Counting the levels of the attractive Hellmann potential

In the continuum in three dimensions, H = −½∇² + V(r) in atomic units, with V(r) = −(1 + 10e^(−5r))/r. For E = −0.0053, −0.009 and −0.021, limit the number N(ℓ) of levels below E with angular momentum ℓ, and the total Σ(2ℓ + 1)N(ℓ).

Limits and their constants are rounded outwards to the digits shown (lower ones down, upper ones up), before being turned into whole counts. The tables' limits and the percentages come from the printed numbers.

In t = ln r, N(ℓ) counts the levels of −d²/dt² − q below −λ², where λ = ℓ + ½ and q = r²(E − V)/0.5. At E = −0.0053, q = r(2 − 0.0106r + 20e^(−5r)), which peaks at r ≈ 94 and vanishes at 189. As q ≤ 94.34 ≤ 10.5², only ℓ ≤ 9 can count (Hardy). Each nodal interval needs its own share of ∫q₊^p dt, where q₊ = max(q, 0) (Bargmann for p = 1, otherwise Glaser–Martin–Grosse–Thirring):
∫q₊ dt ≈ 192.68, times 1/2, gives N ≤ 96.34/λ
∫q₊² dt ≈ 11874, times 3/16, gives N ≤ 2227/λ³
∫q₊⁴ dt ≈ 7.2420×10⁷, times 945/8192, gives N ≤ 8355000/λ⁷
∫√q₊ dt ≈ 33.561, times 2/π, gives N ≤ 21.37, as V is monotonic (Calogero–Cohn)
Solvable wells in t, with y ∝ r^b, give both limits. Morse's c + A(2y − y²) has ⌈(√A − √(λ² − c))/|b| − ½⌉ levels. A negative count means none. Interval arithmetic proves:
(a) Aimed at ℓ = 0, y = r/94 allows q ≥ 94(2y − y²), so N ≥ ⌈9.195 − λ⌉.
(b) Aimed at ℓ = 6, y = r/94 allows q ≤ 3.39 + 91(2y − y²), so N ≤ ⌈9.040 − √(λ² − 3.39)⌉ for λ² > 3.39.
(c) Aimed at ℓ = 0, y = (r/87)^(3/4) allows q ≤ 0.23 + 96(2y − y²), so N ≤ ⌈12.564 − 4√(λ² − 0.23)/3⌉.
The table has the three integral limits that depend on λ, which are to be rounded down, and the lettered ones, which are to be rounded up. Then come the range that all the limits prove, Calogero and Cohn's included, and the true N from a validated node count.
ℓ | p=1 | p=2 | p=4 | (a) | (b) | (c) | proved | N
0 | 192.7 | 17900 | 1070000000 | 8.69 | none | 12.38 | 9–13 | 10
1 | 64.3 | 660 | 489000 | 7.69 | none | 10.67 | 8–11 | 8
2 | 38.6 | 143 | 13700 | 6.69 | 7.35 | 9.30 | 7–8 | 7
3 | 27.6 | 51.95 | 1300 | 5.69 | 6.07 | 7.95 | 6–7 | 6
4 | 21.5 | 24.5 | 224 | 4.69 | 4.94 | 6.60 | 5 | 5
5 | 17.6 | 13.4 | 54.9 | 3.69 | 3.86 | 5.26 | 4 | 4
6 | 14.9 | 8.11 | 17.1 | 2.69 | 2.81 | 3.93 | 3 | 3
7 | 12.9 | 5.28 | 6.26 | 1.69 | 1.77 | 2.59 | 2 | 2
8 | 11.4 | 3.63 | 2.61 | 0.69 | 0.75 | 1.25 | 1 | 1
9 | 10.2 | 2.60 | 1.20 | −0.31 | −0.27 | −0.08 | 0 | 0
The total, 286, is bracketed by 9 + 24 + 35 + 42 + 45 + 44 + 39 + 30 + 17 = 285 and 13 + 33 + 40 + 49 + 45 + 44 + 39 + 30 + 17 = 310. For ℓ ≤ 9, Bargmann alone allows 1878, and all the integrals 900. Numerically, as λ rises from ½, N drops at λ ≈ 0.94, 1.32, 2.21, 3.21, 4.21, 5.21, 6.21, 7.21, 8.21 and 9.21. These have Σλ ≈ 47.94 and Σλ³ ≈ 2212, which are 50% and 99% of their Lieb–Thirring limits, 96.34 and 2227.

At E = −0.009, q = r(2 − 0.018r + 20e^(−5r)), which peaks at r ≈ 56 and vanishes at 111. As q ≤ 55.56 ≤ 7.5², only ℓ ≤ 6 can count. The integrals are about 115.11, 4122.4, 8709500 and 26.464, so N ≤ 57.56/λ, 773.0/λ³, 1005000/λ⁷ and 16.85.
(a) Aimed at ℓ = 4, y = r/56 allows q ≥ −1.82 + 57(2y − y²), so N ≥ ⌈7.049 − √(λ² + 1.82)⌉.
(b) Aimed at ℓ = 0, y = r/51 allows q ≥ 51(2y − y²), so N ≥ ⌈6.641 − λ⌉.
(c) Aimed at ℓ = 4, y = r/56 allows q ≤ 1.64 + 54(2y − y²), so N ≤ ⌈6.849 − √(λ² − 1.64)⌉ for λ² > 1.64.
(d) Aimed at ℓ = 0, y = (r/47)^(3/4) allows q ≤ 0.22 + 61(2y − y²), so N ≤ ⌈9.914 − 4√(λ² − 0.22)/3⌉.
ℓ | p=1 | p=2 | p=4 | (a) | (b) | (c) | (d) | proved | N
0 | 115.2 | 6190 | 129000000 | 5.61 | 6.14 | none | 9.69 | 7–10 | 8
1 | 38.4 | 230 | 58900 | 5.03 | 5.14 | 6.07 | 8.02 | 6–7 | 6
2 | 23.1 | 49.5 | 1650 | 4.20 | 4.14 | 4.71 | 6.64 | 5 | 5
3 | 16.5 | 18.1 | 157 | 3.29 | 3.14 | 3.60 | 5.29 | 4 | 4
4 | 12.8 | 8.49 | 26.9 | 2.35 | 2.14 | 2.54 | 3.95 | 3 | 3
5 | 10.5 | 4.65 | 6.61 | 1.38 | 1.14 | 1.51 | 2.61 | 2 | 2
6 | 8.86 | 2.82 | 2.06 | 0.41 | 0.14 | 0.48 | 1.27 | 1 | 1
The total, 141, is bracketed by 7 + 18 + 25 + 28 + 27 + 22 + 13 = 140 and 10 + 21 + 25 + 28 + 27 + 22 + 13 = 146.

At E = −0.021, q = r(2 − 0.042r + 20e^(−5r)), which peaks at r ≈ 24 and vanishes at 47.6. As q ≤ 23.81 ≤ 5.5², only ℓ ≤ 4 can count. The integrals are about 51.619, 763.03, 293850 and 18.378, so N ≤ 25.81/λ, 143.1/λ³, 33900/λ⁷ and 11.70.
(a) Aimed at ℓ = 3, y = r/24 allows q ≥ −1.24 + 25(2y − y²), so N ≥ ⌈4.500 − √(λ² + 1.24)⌉.
(b) Aimed at ℓ = 0, y = r/22 allows q ≥ 22(2y − y²), so N ≥ ⌈4.190 − λ⌉.
(c) Aimed at ℓ = 3, y = r/24 allows q ≤ 1.83 + 22(2y − y²), so N ≤ ⌈4.191 − √(λ² − 1.83)⌉ for λ² > 1.83.
(d) Aimed at ℓ = 0, y = (r/20)^(2/3) allows q ≤ 25(2y − y²), so N ≤ ⌈7.000 − 3λ/2⌉.
ℓ | p=1 | p=2 | p=4 | (a) | (b) | (c) | (d) | proved | N
0 | 51.7 | 1150 | 4340000 | 3.27 | 3.69 | none | 6.25 | 4–7 | 5
1 | 17.3 | 42.4 | 1990 | 2.63 | 2.69 | 3.55 | 4.75 | 3–4 | 3
2 | 10.4 | 9.16 | 55.6 | 1.76 | 1.69 | 2.09 | 3.25 | 2–3 | 2
3 | 7.38 | 3.34 | 5.27 | 0.82 | 0.69 | 0.97 | 1.75 | 1 | 1
4 | 5.74 | 1.58 | 0.91 | −0.14 | −0.31 | −0.10 | 0.25 | 0 | 0
The total, 31, is bracketed by 4 + 9 + 10 + 7 = 30 and 7 + 12 + 15 + 7 = 41.